Completing the square for a Coulomb-plus-linear potential in three dimensions

(a) A particle in three dimensions has H = −∇² + V with V = r/2 − 16/r (ħ²/2m = 1). E₀ is its lowest energy with angular momentum ℓ = 1. Bound E₀ from below by factorizing H, and from above by a trial state.
(b) As in (a), with ℓ = 2.
(c) As in (a), with ℓ = 3.

Bounds are rounded outwards (lower ones down, upper ones up). Gaps, and the percentages by which bounds miss, come from the rounded numbers as printed.

(a) Writing ψ = rYf(r), with Y a spherical harmonic, makes f a radial function in 5 dimensions, with ∇²f = f″ + 4f′/r and weight r⁴.

For real W(r), integrating ‖f′ + Wf‖² by parts gives H = A†A + U, with A = d/dr + W and U = V + div W − W², where div W = W′ + 4W/r (it is enough to treat f that vanish near r = 0). As A†A ≥ 0, E₀ ≥ inf U, and a number lies under U if the difference can be written with no negative term.

With W = a, U = r/2 − a² + (4a − 16)/r, and inf U is largest near a = 4.03. For W = 101/25,
  div W = 404/(25r) and W² = 10201/625
  U = r/2 − 10201/625 + 4/(25r)
  r(U + 394/25) = r²/2 − 351r/625 + 4/25 = (1/2)(r − 351/625)² + 1799/781250 ≥ 0
so E₀ ≥ −394/25 = −15.76.

Upper bound. The mean energy of any trial state is at least E₀. The state f = e^(−ar) has ⟨rⁿ⁺¹⟩/⟨rⁿ⟩ = (n + 5)/(2a), and kinetic energy a². So ⟨H⟩ = a² + 5/(4a) − 8a, which has a minimum near a = 4.04, and a = 65/16 gives E₀ ≤ 4225/256 + 4/13 − 65/2 = −52211/3328 < −15.6884.

So −15.7600 ≤ E₀ ≤ −15.6884, a gap of 0.44% of the kinetic energy (16.3). Numerically (uncertified) E₀ ≈ −15.68929. On the same scale the lower bound misses it by 0.43%, and the upper by 0.0055%. In the numerical state, ⟨A†A⟩ makes up under 1% of E₀ + 394/25 and ⟨U + 394/25⟩ the rest.

(b) Writing ψ = r²Yf(r), with Y a spherical harmonic, makes f a radial function in 7 dimensions, with ∇²f = f″ + 6f′/r and weight r⁶.

For real W(r), integrating ‖f′ + Wf‖² by parts gives H = A†A + U, with A = d/dr + W and U = V + div W − W², where div W = W′ + 6W/r (it is enough to treat f that vanish near r = 0).

With W = a, U = r/2 − a² + (6a − 16)/r, and inf U is largest near a = 2.76. For W = 11/4,
  div W = 33/(2r) and W² = 121/16
  U = r/2 − 121/16 + 1/(2r)
  r(U + 105/16) = r²/2 − r + 1/2 = (1/2)(r − 1)² ≥ 0
so E₀ ≥ −105/16 = −6.5625.

Upper bound. The state f = e^(−ar) has ⟨rⁿ⁺¹⟩/⟨rⁿ⟩ = (n + 7)/(2a), and kinetic energy a². So ⟨H⟩ = a² + 7/(4a) − 16a/3, which has a minimum near a = 2.78, and a = 14/5 gives E₀ ≤ 196/25 + 5/8 − 224/15 = −3881/600 < −6.4683.

So −6.5625 ≤ E₀ ≤ −6.4683, a gap of 1.2% of the kinetic energy (7.72). Numerically (uncertified) E₀ ≈ −6.47051. On the same scale the lower bound misses it by 1.2%, and the upper by 0.029%. In the numerical state, ⟨A†A⟩ makes up 3% of E₀ + 105/16 and ⟨U + 105/16⟩ the other 97%.

(c) Writing ψ = r³Yf(r), with Y a spherical harmonic, makes f a radial function in 9 dimensions, with ∇²f = f″ + 8f′/r and weight r⁸.

For real W(r), integrating ‖f′ + Wf‖² by parts gives H = A†A + U, with A = d/dr + W and U = V + div W − W², where div W = W′ + 8W/r (it is enough to treat f that vanish near r = 0).

With W = a, U = r/2 − a² + (8a − 16)/r, and inf U is largest near a = 2.21. For W = 9/4,
  div W = 18/r and W² = 81/16
  U = r/2 − 81/16 + 2/r
  r(U + 49/16) = r²/2 − 2r + 2 = (1/2)(r − 2)² ≥ 0
so E₀ ≥ −49/16 > −3.063.

Upper bound. Take f = φ = r^(1/6) e^(−7r/3), so that f′/φ = 1/(6r) − 7/3. Averaging over the normalized φ², ⟨rⁿ⁺¹⟩/⟨rⁿ⟩ = (3n + 28)/14, so ⟨1/r²⟩ = 98/275, ⟨1/r⟩ = 14/25 and ⟨r⟩ = 2. Then
  kinetic = ⟨49/9 − 7/(9r) + 1/(36r²)⟩ = 49/9 − 98/225 + 49/4950 = 8281/1650
  potential = ⟨r/2 − 16/r⟩ = 1 − 224/25 = −199/25
and E₀ ≤ 8281/1650 − 199/25 = −4853/1650 < −2.941.

So −3.063 ≤ E₀ ≤ −2.941, a gap of 2.5% of the kinetic energy (4.95). Numerically (uncertified) E₀ ≈ −2.9432. On the same scale the lower bound misses it by 2.4%, and the upper by 0.044%. In the numerical state, ⟨A†A⟩ makes up 4% of E₀ + 49/16 and ⟨U + 49/16⟩ the other 96%.